Tsirelson's bound for a Bell operator with 5 + 5 observables

Hermitian operators Aᵢ on one system and Bⱼ on another all square to 1. Let E₀ be the least mean of H over all such operators and all states. Does the bound for numbers ±1 still hold?
  (a) H = A₁(2B₁ + 3B₂) + A₂(2B₁ − 2B₂ + 2B₃ + 3B₅) + A₃(3B₁ + B₂ + 2B₄ + B₅) + A₄(2B₁ + 3B₃ − B₄) + A₅(3B₃ − B₄)
  (b) H = A₁(B₁ + B₂) + A₂(B₁ − B₂ − B₃ + B₅) + A₃(B₁ − B₂ + B₄ − B₅) + A₄(B₁ − B₃ + B₄) + A₅(B₃ − B₄)
  (c) H = A₁(B₁ + B₂) + A₂(B₁ − B₂ − B₃ − B₅) + A₃(B₁ − B₂ + B₄ + B₅) + A₄(B₁ − B₃ + B₄) + A₅(B₃ + B₄)

Bounds are rounded outwards (lower ones down, upper ones up). Percentages come from the rounded numbers as printed.

(a) Write H = Σ AᵢCᵢ. With numbers ±1, the best A's give −Σ|Cᵢ|, and B₁ = 1 loses nothing. The signs of the B's give Σ|Cᵢ| = 23 for +++++, 17 for ++++−, 23 for +++−+, 17 for +++−−, 19 for ++−++, 21 for ++−+−, 11 for ++−−+, 13 for ++−−−, 21 for +−+++, 13 for +−++−, 21 for +−+−+, 15 for +−+−−, 17 for +−−++, 11 for +−−+−, 9 for +−−−+, 5 for +−−−−. So classically H ≥ −23.

For operators, with braces for anticommutators,
  C₁² = 13 + 6{B₁, B₂}
  C₂² = 21 − 4{B₁, B₂} + 4{B₁, B₃} + 6{B₁, B₅} − 4{B₂, B₃} − 6{B₂, B₅} + 6{B₃, B₅}
  C₃² = 15 + 3{B₁, B₂} + 6{B₁, B₄} + 3{B₁, B₅} + 2{B₂, B₄} + {B₂, B₅} + 2{B₄, B₅}
  C₄² = 14 + 6{B₁, B₃} − 2{B₁, B₄} − 3{B₃, B₄}
  C₅² = 10 − 3{B₃, B₄}
Weights are chosen roughly in proportion to 1/√⟨Cᵢ²⟩ at a numerical minimum of ⟨H⟩. The anticommutators cancel or fit into squares: W = 5C₁² + 3C₂² + 4C₃² + 4C₄² + 6C₅² = 304 + 30{B₁, B₂} + 36{B₁, B₃} + 16{B₁, B₄} + 30{B₁, B₅} − 12{B₂, B₃} + 8{B₂, B₄} − 14{B₂, B₅} − 30{B₃, B₄} + 18{B₃, B₅} + 8{B₄, B₅} = 529 − [(3/5)(−6B₁ + 2B₂ + 10B₃ + 5B₄ − 3B₅)² + (1/14)(2B₁ − 14B₂ + 14B₄ + B₅)² + (1/240)(−104B₁ + 48B₂ + 93B₅)² + (1/1848)(44B₁ − 27B₅)² + (17/176)B₅²] ≤ 529. As ⟨AᵢCᵢ⟩² ≤ ⟨Cᵢ²⟩, Cauchy–Schwarz gives ⟨H⟩² ≤ (1/5 + 1/3 + 1/4 + 1/4 + 1/6)·529 = 3174/5, and E₀ ≥ −23√30/5 ≥ −25.1953.

In a singlet, spin components along unit vectors a and b have the mean product −a·b, so an Aᵢ along Cᵢ gives minus its length. With Pauli matrices Z and X, take B₁ = Z, B₂ = (5/13)Z + (12/13)X, B₃ = (3/5)Z − (4/5)X, B₄ = (5/13)Z + (12/13)X, B₅ = (12/13)Z − (5/13)X. Then
  C₁ = (41/13)Z + (36/13)X, of length √2977/13
  C₂ = (26/5)Z − (23/5)X, of length √1205/5
  C₃ = (66/13)Z + (31/13)X, of length √5317/13
  C₄ = (222/65)Z − (216/65)X, of length 6√2665/65
  C₅ = (92/65)Z − (216/65)X, of length 4√3445/65
and ⟨H⟩ ≤ −25.1259, which breaks the classical bound.

Hence −25.1953 ≤ E₀ ≤ −25.1259, a gap of 3.3% of the trial state's violation of the classical bound (25.1259 − 23 = 2.1259).

(b) The signs of the B's give Σ|Cᵢ| = 3 for +++++, 7 for ++++−, 7 for +++−+, 7 for +++−−, 9 for ++−++, 9 for ++−+−, 7 for ++−−+, 3 for ++−−−, 5 for +−+++, 5 for +−++−, 5 for +−+−+, 5 for +−+−−, 11 for +−−++, 11 for +−−+−, 5 for +−−−+, 5 for +−−−−. So classically H ≥ −11.

For operators,
  C₁² = 2 + {B₁, B₂}
  C₂² = 4 − {B₁, B₂} − {B₁, B₃} + {B₁, B₅} + {B₂, B₃} − {B₂, B₅} − {B₃, B₅}
  C₃² = 4 − {B₁, B₂} + {B₁, B₄} − {B₁, B₅} − {B₂, B₄} + {B₂, B₅} − {B₄, B₅}
  C₄² = 3 − {B₁, B₃} + {B₁, B₄} − {B₃, B₄}
  C₅² = 2 − {B₃, B₄}
Then W = 6C₁² + 2C₂² + 2C₃² + 2C₄² + 3C₅² = 40 + 2{B₁, B₂} − 4{B₁, B₃} + 4{B₁, B₄} + 2{B₂, B₃} − 2{B₂, B₄} − 5{B₃, B₄} − 2{B₃, B₅} − 2{B₄, B₅} = 71 − [(2B₃ + 2B₄ + B₅)² + 2(−B₁ + B₂ − B₃ + B₄)² + (2B₁ + B₃ − B₄)² + 4(B₃ + B₄)²] ≤ 71. So ⟨H⟩² ≤ (1/6 + 1/2 + 1/2 + 1/2 + 1/3)·71 = 142, and E₀ ≥ −√142 ≥ −11.9164.

Take B₁ = Z, B₂ = −(3/5)Z − (4/5)X, B₃ = −Z, B₄ = (12/13)Z + (5/13)X, B₅ = (5/13)Z − (12/13)X. Then
  C₁ = (2/5)Z − (4/5)X, of length 2√5/5
  C₂ = (194/65)Z − (8/65)X, of length 2√377/13
  C₃ = (139/65)Z + (137/65)X, of length √38090/65
  C₄ = (38/13)Z + (5/13)X, of length √1469/13
  C₅ = −(25/13)Z − (5/13)X, of length 5√26/13
and ⟨H⟩ ≤ −11.7935, which breaks the classical bound.

Hence −11.9164 ≤ E₀ ≤ −11.7935, a gap of 15% of the trial state's violation of the classical bound (11.7935 − 11 = 0.7935).

(c) The signs of the B's give Σ|Cᵢ| = 9 for +++++, 5 for ++++−, 5 for +++−+, 5 for +++−−, 7 for ++−++, 7 for ++−+−, 5 for ++−−+, 9 for ++−−−, 7 for +−+++, 7 for +−++−, 3 for +−+−+, 3 for +−+−−, 9 for +−−++, 9 for +−−+−, 7 for +−−−+, 7 for +−−−−. So classically H ≥ −9.

For operators,
  C₁² = 2 + {B₁, B₂}
  C₂² = 4 − {B₁, B₂} − {B₁, B₃} − {B₁, B₅} + {B₂, B₃} + {B₂, B₅} + {B₃, B₅}
  C₃² = 4 − {B₁, B₂} + {B₁, B₄} + {B₁, B₅} − {B₂, B₄} − {B₂, B₅} + {B₄, B₅}
  C₄² = 3 − {B₁, B₃} + {B₁, B₄} − {B₃, B₄}
  C₅² = 2 + {B₃, B₄}
Then W = 3C₁² + C₂² + C₃² + C₄² + 2C₅² = 21 + {B₁, B₂} − 2{B₁, B₃} + 2{B₁, B₄} + {B₂, B₃} − {B₂, B₄} + {B₃, B₄} + {B₃, B₅} + {B₄, B₅} = 31 − [(−B₃ − B₄ + B₅)² + (−B₁ + B₂ − B₃ + B₄)² + (B₁ + B₃ − B₄)²] ≤ 31. So ⟨H⟩² ≤ (1/3 + 1 + 1 + 1 + 1/2)·31 = 713/6, and E₀ ≥ −10.9011.

Take B₁ = Z, B₂ = −(3/5)Z − (4/5)X, B₃ = −(3/5)Z − (4/5)X, B₄ = (12/13)Z − (5/13)X, B₅ = (5/13)Z − (12/13)X. Then
  C₁ = (2/5)Z − (4/5)X, of length 2√5/5
  C₂ = (118/65)Z + (164/65)X, of length 2√10205/65
  C₃ = (189/65)Z − (33/65)X, of length 3√4090/65
  C₄ = (164/65)Z + (27/65)X, of length √1105/13
  C₅ = (21/65)Z − (77/65)X, of length 7√130/65
and ⟨H⟩ ≤ −10.7393, which breaks the classical bound.

Hence −10.9011 ≤ E₀ ≤ −10.7393, a gap of 9.3% of the trial state's violation of the classical bound (10.7393 − 9 = 1.7393).